Is there a complete gap above band 2 of a hexagonal lattice with plane group p3m1?

An atom in the infinite continuum has H = −∇² + V with

V = 0.8 [sin x − sin y − sin(x − y)] − 0.5 [cos(2x − y) + cos(x − 2y) + cos(x + y)] − 0.5 [sin 2x − sin 2y − sin(2x − 2y)].

The coordinates are the phases bᵢ·r of the cell's reciprocal basis, so ∇² = ∂x² + ∂x∂y + ∂y², with energies in units of ħ²b₁²/2m. Reciprocal vectors G = (h, j) have integer entries, and |G|² = h² + hj + j². Bound Δ = min E₃(k) − max E₂(k), over the whole Brillouin zone of the primitive cell.

Bounds are rounded outwards (lower ones down, upper ones up), and squared distances are rounded up. Percentages and bounds on Δ come from the printed numbers, unless marked “before rounding” or “by slope”.

Term by term V ≥ −(0.8×3 + 0.5×3 + 0.5×3) = −5.4, and subdividing the cell proves V ≥ v = −4.88. Treated as separate oscillators (uncertified), the wells give Δ ≈ 1.4.

well at (in units of π) | per primitive cell | V | curvatures κ | quanta √(2κ) | lowest level
(4/3, 2/3) | 1 | −4.88 | 5.89, 5.89 | 3.43, 3.43 | −1.45
(0, 0) | 1 | −1.50 | 2.25, 2.25 | 2.12, 2.12 | 0.62

Symmetry and time reversal leave 1/12 of the zone, a triangle with corners Γ = (0, 0), M = (1/2, 0) and K = (1/3, 1/3), where |k|² ≤ 1/3. Plane waves up to a cutoff give upper bounds. On the rest H(k) ≥ d(G) = (|G| − |k|max)² − 4.88. If every d exceeds 0.6, subtracting Σ V|G⟩⟨G|V/(d − 0.6) over them (Schur) gives a lower matrix, whose levels below 0.6 are lower bounds at every k. Where a coarse search puts the edges, the two matrices give:

G² up to | waves | least d | E₂ at Γ | E₃ at K
3 | 13 | (√4 − 0.577)² − 4.88 ≈ −2.9 | ≤ 0.228, no lower bound | ≤ 0.709, no lower bound
4 | 19 | (√7 − 0.577)² − 4.88 ≈ −0.6 | ≤ 0.177, no lower bound | ≤ 0.615, no lower bound
13 | 55 | (√16 − 0.577)² − 4.88 ≈ 6.8 | [0.13913, 0.14001] | [0.4159, 0.4255]
27 | 97 | (√28 − 0.577)² − 4.88 ≈ 17.3 | [0.139629, 0.139633] | [0.42011, 0.42023]
49 | 187 | (√52 − 0.577)² − 4.88 ≈ 39.1 | [0.139630, 0.139631] | [0.420144, 0.420145]

With 187 waves, the symmetry points and corners show that Δ ≤ 0.421 − 0.139 = 0.282:

k | levels for V = 0 | lower bands, roughly | E₂ | E₃
Γ | 0, 1 (×6) | −1.88 | [0.139, 0.140] | [0.513, 0.514]
M | 1/4 (×2), 3/4 (×2) | −1.88 | [0.083, 0.084] | [0.476, 0.477]
K | 1/3 (×3) | −1.88 | [0.082, 0.083] | [0.420, 0.421]

In between, use that H(k) − |k|² is affine in k. Cut the domain into six cells and freeze the two lowest states of each centre. Their top Ritz value is at least E₂ and convex in k, so the corners prove E₂ ≤ 0.147:

corners | top Ritz value there
Γ, (1/8, 0), (1/24, 1/24) | 0.147, 0.137, 0.138
(1/24, 1/24), (1/8, 0), (1/12, 1/12) | 0.139, 0.133, 0.130
(1/12, 1/12), (1/4, 0), (1/6, 1/6) | 0.136, 0.119, 0.111
(1/8, 0), (1/4, 0), (1/12, 1/12) | 0.134, 0.118, 0.134
(1/6, 1/6), M, K | 0.129, 0.113, 0.110
(1/4, 0), M, (1/6, 1/6) | 0.119, 0.110, 0.123

For E₃, cut the domain afresh, and in each cell add to the lower matrix a large multiple of the projector on the centre's two lowest states. That has rank two, so the least eigenvalue μ is still at most E₃. For any point c, μ − |k − c|² is concave in k, so its least value at the corners bounds the whole cell. With rounded entries this gives E₃ ≥ 0.402:

corners | μ there | c | squared distance to c | least difference
Γ, (1/4, 0), (1/6, 1/6) | 0.464, 0.488, 0.468 | (0.08, 0.08) | 0.020, 0.022, 0.023 | 0.444
(1/6, 1/6), (1/3, 1/12), (1/4, 1/4) | 0.471, 0.459, 0.433 | (1/4, 1/4) | 0.021, 0.021, 0 | 0.433
(1/4, 0), M, (1/6, 1/6) | 0.489, 0.471, 0.452 | (0.3, 0.1) | 0.018, 0.030, 0.014 | 0.438
(1/4, 1/4), (1/3, 1/12), K | 0.435, 0.450, 0.406 | (0.33, 0.3) | 0.013, 0.047, 0.002 | 0.403
(1/3, 1/12), (5/12, 1/6), K | 0.456, 0.439, 0.403 | (0.33, 0.31) | 0.051, 0.016, 0.001 | 0.402
(1/3, 1/12), M, (5/12, 1/6) | 0.468, 0.467, 0.434 | (5/12, 1/6) | 0.021, 0.021, 0 | 0.434

Conversely, E₂ ≥ 0.139630 at Γ and E₃ ≤ 0.420145 at K, so Δ ≤ 0.280515. The slack is the distance to that, as a share of its size. Now bisect the worst cell repeatedly, each half keeping its parent's bound if that is better. Here the corner values and distances aren't rounded. For comparison, the last column uses only that √(E + 4.88) has slope at most 1 in k, with at least as many cells.

cells | max E₂ ≤ | min E₃ ≥ | Δ ≥ | slack | time | Δ ≥, by slope
1 + 1 | 0.281 | 0.289 | 0.008 | 97% | 57 ms | −2.778
6 + 6 | 0.147 | 0.403 | 0.256 | 8.7% | 0.4 s | −1.150
24 + 24 | 0.139631 | 0.420115 | 0.280484 | 0.011% | 1.9 s | −0.377

So 0.280484 ≤ Δ ≤ 0.280515, and the gap is complete. Before rounding, the cutoff's uncertainty in the two levels behind the upper bound makes up under 1% of this interval. Discarding the cells whose bounds rule them out puts the maximum within 0.00025 of Γ and the minimum within 0.0091 of K, up to symmetry, so the gap is indirect. The oscillator estimate is about 5.0 times the gap.

The same proof at other depths gives:

V scaled by | max E₂ | min E₃ | Δ
0.25 | [0.622, 0.623] | [0.482, 0.483] | [−0.141, −0.139]
0.5 | [0.384, 0.385] | [0.571, 0.572] | [0.186, 0.188]
0.75 | [0.255, 0.256] | [0.567, 0.568] | [0.311, 0.313]
1 | [0.139630, 0.139631] | [0.420115, 0.420145] | [0.280484, 0.280515]

The gap opens between 0.25 and 0.5 times this depth.